²⁷Al in the p1/2–s1/2–d5/2 shell model with a surface delta force, spin 1/2

²⁷Al is modelled as seven protons and eight neutrons outside an inert ¹²C core, in the finite basis of the orbits 0p1/2, 1s1/2 and 0d5/2 at ε = 0, 3.1 and 3.9 MeV. They interact only through the surface delta force −4πA δ(Ω₁₂), with all radial integrals set to 1 and A = 1.2 MeV for pairs of isospin 0 and 0.8 MeV for isospin 1. Bound E, the lowest of the 83 levels with spin I = 1/2 and either parity.

Bounds are rounded outwards (lower ones down, upper ones up). Gaps come from the printed numbers.

Diagonal elements of the interaction V, in MeV:
p1/2–p1/2, J = 0, 1: −0.80, −1.20
p1/2–s1/2, J = 0, 1: −2.40, −1.60 (T = 0) and 0, −0.53 (T = 1)
p1/2–d5/2, J = 2, 3: −2.40, −1.37 (T = 0) and 0, −0.69 (T = 1)
s1/2–s1/2, J = 0, 1: −0.80, −1.20
s1/2–d5/2, J = 2, 3: −0.96, −2.40 (T = 0) and −0.96, 0 (T = 1)
d5/2–d5/2, J = 0…5: −2.40, −1.95, −0.55, −1.10, −0.23, −1.71
Between J = 0 pairs in p1/2, s1/2, d5/2, V ≈ [−0.80, −0.80, −1.39; −0.80, −0.80, −1.39; −1.39, −1.39, −2.40].

Average over all determinants of protons (p1/2)² (s1/2)² (d5/2)³, neutrons (p1/2)² (s1/2)² (d5/2)⁴. Pair counts times means of the unrounded V, isospin 0 then 1, are 3·(−1.200) + 3·(−0.800) for p1/2–p1/2, 4·(−1.800) + 12·(−0.400) for p1/2–s1/2, 7·(−1.800) + 21·(−0.400) for p1/2–d5/2, 3·(−1.200) + 3·(−0.800) for s1/2–s1/2, 7·(−1.800) + 21·(−0.400) for s1/2–d5/2 and 7·(−1.543) + 14·(−0.480) for d5/2–d5/2. With Σε = 39.7, this centroid, taken without regard to spin, is −43.82.

H is the sum over 105 pairs of V + (ε₁ + ε₂)/14, whose lowest eigenvalues, with their (J, T), are at least −3.590 (0⁺, 1), −3.110 (1⁺, 0), −2.953 (3⁺, 0), −2.179 (0⁻, 0) and −2.122 (2⁻, 0). So E ≥ 105·(−3.590) ≥ −376.95. By Sasaki's bound one pair state holds at most (15 − 1)/2 = 7 pairs, so filling the multiplets gives E ≥ 21·(−3.590) + 21·(−3.110) + 49·(−2.953) + 7·(−2.179) + 7·(−2.122) ≥ −315.51.

Minimizing ⟨H⟩ over two-body density matrices that obey necessary conditions gives a lower bound. Coupled to good angular momentum, the matrix has 30 entries, with ⟨I²⟩ = 3/4 and ⟨T²⟩ ≥ 3/4. D, Q and G require ⟨O†O⟩ ≥ 0 for O = aa, a†a† and a†a, and T1 and T2 require ⟨O†O + OO†⟩ ≥ 0 for a†a†a† and a†a†a, in blocks labelled by the rank, parity and isospin of O. Where a row's optimum clearly violates a block not yet imposed, one is named.
conditions | blocks, largest size | E ≥ | gap | violated eigenvalue | time
D | 16, 3 | −281.24 | 3239% | G(1⁺, 0): −14 | 10 ms
DQ | 32, 3 | −65.74 | 208% | G(1⁺, 0): −0.65 | 20 ms
DG | 36, 3 | −61.12 | 143% | Q(3⁺, 0): −0.18 | 20 ms
DQG | 52, 3 | −57.74 | 96% | T2(3/2⁺, 1/2): −0.16 | 30 ms
+T1 | 75, 8 | −57.74 | 96% | T2(3/2⁺, 1/2): −0.16 | 50 ms
+T2 | 102, 24 | −55.03 | 58% | – | 0.1 s
From above, diagonalization in the better parity sector (377 states, 0.2 s) gives −50.93. So −55.03 ≤ E ≤ −50.93 MeV, with the lower bound from the +T2 row, whose own certificate isn't printed. Gaps to that upper bound are shares of 7.11 MeV, the trial state's gain below the centroid.

In the trial state, the DQG certificate's squares make up its gap of 6.81 MeV (G 54%, Q 46%). Of its 20 G blocks, these matter most. Listed, from unrounded values, are the lowest eigenvalue at the DQ optimum, the MeV lost if the block is dropped, its squares' value in the trial state, and the main transitions in its leading square.
block | eigenvalue | loss | value | transitions
(3⁺, 0) | −0.42 | 0.71 | 1.34 | 45% s1/2→d5/2, 37% d5/2→s1/2, 18% d5/2→d5/2
(1⁺, 0) | −0.65 | 0.53 | 0.06 | 97% d5/2→d5/2
(3⁺, 1) | −0.02 | 0.28 | 1.74 | 52% d5/2→d5/2, 27% s1/2→d5/2, 21% d5/2→s1/2
(3⁻, 0) | −0.30 | 0.16 | 0.08 | 90% d5/2→p1/2, 10% p1/2→d5/2
(1⁻, 0) | −0.44 | 0.048 | 0.15 | 91% s1/2→p1/2, 9% p1/2→s1/2
(2⁻, 0) | −0.30 | 0.035 | 0.04 | 94% d5/2→p1/2, 6% p1/2→d5/2
(1⁺, 1) | −0.21 | 0.012 | 0.24 | 63% p1/2→p1/2, 19% s1/2→s1/2, 18% d5/2→d5/2

The orbits' occupations (uncertified), and the number of pairs in the fullest J = 0 isotriplet:
optimum | p1/2 | s1/2 | d5/2 | pairs
DQ | 3.57 | 2.76 | 8.66 | 7.45
DQG | 3.88 | 2.66 | 8.46 | 3.36
+T1 | 3.88 | 2.66 | 8.46 | 3.36
+T2 | 3.89 | 2.89 | 8.22 | 3.20
diagonalization | 3.92 | 2.56 | 8.52 | 3.14

The lowest level of each of these spins, with the same H, has these two lower bounds and upper bound:
I | DQG | +T2 | E ≤
1/2 | −57.74 | −55.03 | −50.93
3/2 | −57.65 | −54.72 | −52.67
5/2 | −57.30 | −54.16 | −52.33
7/2 | −56.60 | −53.34 | −51.03
9/2 | −55.45 | −52.27 | −50.00
11/2 | −53.94 | −50.90 | −48.09
13/2 | −52.11 | −49.17 | −47.23
These figures can't order I = 1/2, 5/2 or 7/2 against I = 3/2. Above the I = 3/2 level, I = 9/2 lies at 0.40 to 4.72, I = 11/2 lies at 1.77 to 6.63 and I = 13/2 lies at 3.50 to 7.49 MeV.